How small can Ir¹³⁺ be?

The iridium ion Ir¹³⁺ has 64 electrons and a fixed nucleus, with H = Σᵢ(−½∇ᵢ² − 77/rᵢ) + W (continuum, nonrelativistic, atomic units), where W sums 1/rᵢⱼ over 2016 pairs. What do bounds on energies prove about ⟨Σrᵢ⟩, ⟨Σrᵢ²⟩ and ⟨Σ1/rᵢ²⟩ in an exact ground state, of energy E?

Bounds are rounded outwards (lower ones down, upper ones up), as are the two percentages that pin ⟨Σ1/rᵢ²⟩. The gap and percentages come from the printed numbers.

The Hartree–Fock determinant [Kr] 4d¹⁰ 4f¹⁴ 5s² 5p² ³P gives E ≤ −16753. So for an observable A and any number t, a lower bound L on H + tA gives, in the ground state, t⟨A⟩ ≥ L − E ≥ L + 16753. Smearing the 64 electrons to Gaussians of width s lowers their repulsion, and their difference from a screening charge (charges q shaped like exp(−r²/a²)) has a positive Coulomb energy. Dropping that square gives Onsager's inequality W ≥ Σᵢu(rᵢ) − D, with u(r) = maxₛ[Σq erf(r/√(a² + s²))/r − 1/(√(2π)s)] and D = ΣΣqq′/√(π(a² + a′²)). That leaves independent electrons, whose lowest levels we add up. At t = 0, (q, a) = (2, 0.02), (7, 0.062), (18.1, 0.16), (36.1, 0.45) gives D ≤ 6048.61 (the unrounded sum of self-energies near 79.8, 315, 817, 1155 and cross terms near 242, 253, 181, 833, 628, 1544). At a few radii, with one term for each Gaussian and the smeared electron's self-energy last, adding the terms as rounded:

r | best s | u(r) | screened charge 77 − ru
0.01 | 0.013 | 89 + 124 + 127 + 90 − 31 = 399 | 73.0
0.03 | 0.019 | 58 + 114 + 125 + 90 − 21 = 366 | 66.0
0.1 | 0.039 | 20.0 + 66.3 + 110.3 + 88.7 − 10.2 = 275.1 | 49.5
0.3 | 0.092 | 6.7 + 23.3 + 59.0 + 77.5 − 4.3 = 162.2 | 28.3
1 | 0.34 | 2.00 + 7.00 + 18.10 + 35.66 − 1.17 = 61.59 | 15.4
3 | 1.3 | 0.67 + 2.33 + 6.03 + 12.01 − 0.31 = 20.73 | 14.8

Lower bounds on the filled levels of −½∇² − 77/r + u are 1s² −2580.34, 2s² −440.60, 2p⁶ −425.22, 3s² −111.00, 3p⁶ −103.45, 3d¹⁰ −88.94, 4s² −31.35, 4p⁶ −28.04, 4d¹⁰ −21.84, 4f¹⁴ −13.45, 5s² −12.19, 5p² −10.99, so E ≥ −11009.30 − 6048.61 ≥ −17058. That gap, 305 or 1.8% of the upper bound's size, gets divided by t, so t can't be small, while a large t distorts the atom.

The virial theorem puts the kinetic energy at T ≤ 17058. Hardy's inequality gives ⟨Σ1/rᵢ²⟩ ≤ 8T ≤ 136464. Filling oscillator shells, 2 × 1.5 + 6 × 2.5 + 12 × 3.5 + 20 × 4.5 + 24 × 5.5 = 282, gives ⟨Σrᵢ²⟩ ≥ 282²/2T ≥ 2.3. Filling hydrogenic ones gives ⟨Σ1/rᵢ⟩ ≤ 2√((2/2 + 8/8 + 18/18 + 32/32 + 4/50)T) ≤ 528, so ⟨Σrᵢ⟩ ≥ 64²/528 ≥ 7.7. Adding tA to the one-electron potential, and refitting the screening, gives, around the best t:

A | t | L | ⟨A⟩
Σ1/rᵢ² | −0.02 | −17742 | ≤ 49450
Σ1/rᵢ² | −0.05 | −19078 | ≤ 46500
Σ1/rᵢ² | −0.1 | −23469 | ≤ 67160
Σ1/rᵢ² | 0.03 | −16225 | ≥ 17600
Σ1/rᵢ² | 0.07 | −15348 | ≥ 20071
Σ1/rᵢ² | 0.15 | −14059 | ≥ 17960
Σrᵢ | 70 | −15648 | ≥ 15.7
Σrᵢ | 150 | −14237 | ≥ 16.7
Σrᵢ | 300 | −11893 | ≥ 16.2
Σrᵢ² | 70 | −16411 | ≥ 4.8
Σrᵢ² | 150 | −15853 | ≥ 6.0
Σrᵢ² | 300 | −15024 | ≥ 5.7

With the term 150r², (q, a) = (1.5, 0.018), (5.1, 0.049), (12.6, 0.12), (44.7, 0.31) gives D ≤ 7236.43 and, per electron, the lower bounds 1s² −2547.65, 2s² −409.98, 2p⁶ −394.20, 3s² −80.57, 3p⁶ −73.07, 3d¹⁰ −58.83, 4s² 9.36, 4p⁶ 12.56, 4d¹⁰ 18.19, 4f¹⁴ 24.46, 5g⁴ 58.44, so H + tA ≥ −8616.14 − 7236.43 ≥ −15853. Hence ⟨Σrᵢ²⟩ ≥ (−15853 + 16753)/150 ≥ 6.0. Compared with t = 0, this filling has 4 more in 5g, with 2 fewer in 5s and 2 fewer in 5p.

With the term 150r, (q, a) = (1.8, 0.019), (6.3, 0.056), (16, 0.14), (39.8, 0.32) gives D ≤ 7436.12 and, per electron, the lower bounds 1s² −2534.91, 2s² −391.25, 2p⁶ −376.64, 3s² −53.58, 3p⁶ −46.72, 3d¹⁰ −33.95, 4s² 43.06, 4p⁶ 46.04, 4d¹⁰ 51.20, 4f¹⁴ 56.93, 5s² 91.04, 5p² 92.40, so H + tA ≥ −6800.88 − 7436.12 ≥ −14237. Hence ⟨Σrᵢ⟩ ≥ (−14237 + 16753)/150 ≥ 16.7.

The term −0.05/r² lowers the effective l of s states to √(¼ − 0.1) − ½ = −0.11. Then (q, a) = (1.9, 0.017), (7.2, 0.057), (18.1, 0.16), (35.8, 0.44) gives D ≤ 6184.46 and, per electron, the lower bounds 1s² −3358.85, 2s² −516.72, 2p⁶ −441.94, 3s² −127.10, 3p⁶ −106.52, 3d¹⁰ −89.84, 4s² −35.33, 4p⁶ −28.72, 4d¹⁰ −21.96, 4f¹⁴ −13.36, 5s² −13.29, 5p² −11.31, so H + tA ≥ −12893.32 − 6184.46 ≥ −19078. Hence ⟨Σ1/rᵢ²⟩ ≤ (−19078 + 16753)/(−0.05) ≤ 46500.

For comparison, per electron in the determinant's (not canonical) orbitals:

subshell | ⟨1/r²⟩ | ⟨r⟩ | ⟨r²⟩
1s | 11718 | 0.0197 | 0.000517
2s | 1308 | 0.0828 | 0.00804
2p | 437 | 0.0701 | 0.00594
3s | 296 | 0.209 | 0.0499
3p | 98.9 | 0.200 | 0.0461
3d | 57.4 | 0.175 | 0.0356
4s | 73.7 | 0.462 | 0.241
4p | 24.3 | 0.468 | 0.248
4d | 13.1 | 0.478 | 0.263
4f | 7.20 | 0.501 | 0.299
5s | 17.0 | 0.991 | 1.09
5p | 5.55 | 1.04 | 1.20
sum over all 64 | 31004 | 23.6 | 14.2

So ⟨Σ1/rᵢ²⟩, of which 1s supplies 76%, is pinned between 64% and 150% of the determinant's value. The bound on ⟨Σrᵢ⟩ reaches 71% (from T alone, 33%), and that on ⟨Σrᵢ²⟩, of which 4f supplies 29%, reaches 42% (from T alone, 16%). Neither gets an upper bound, since for t < 0 the energy is unbounded below.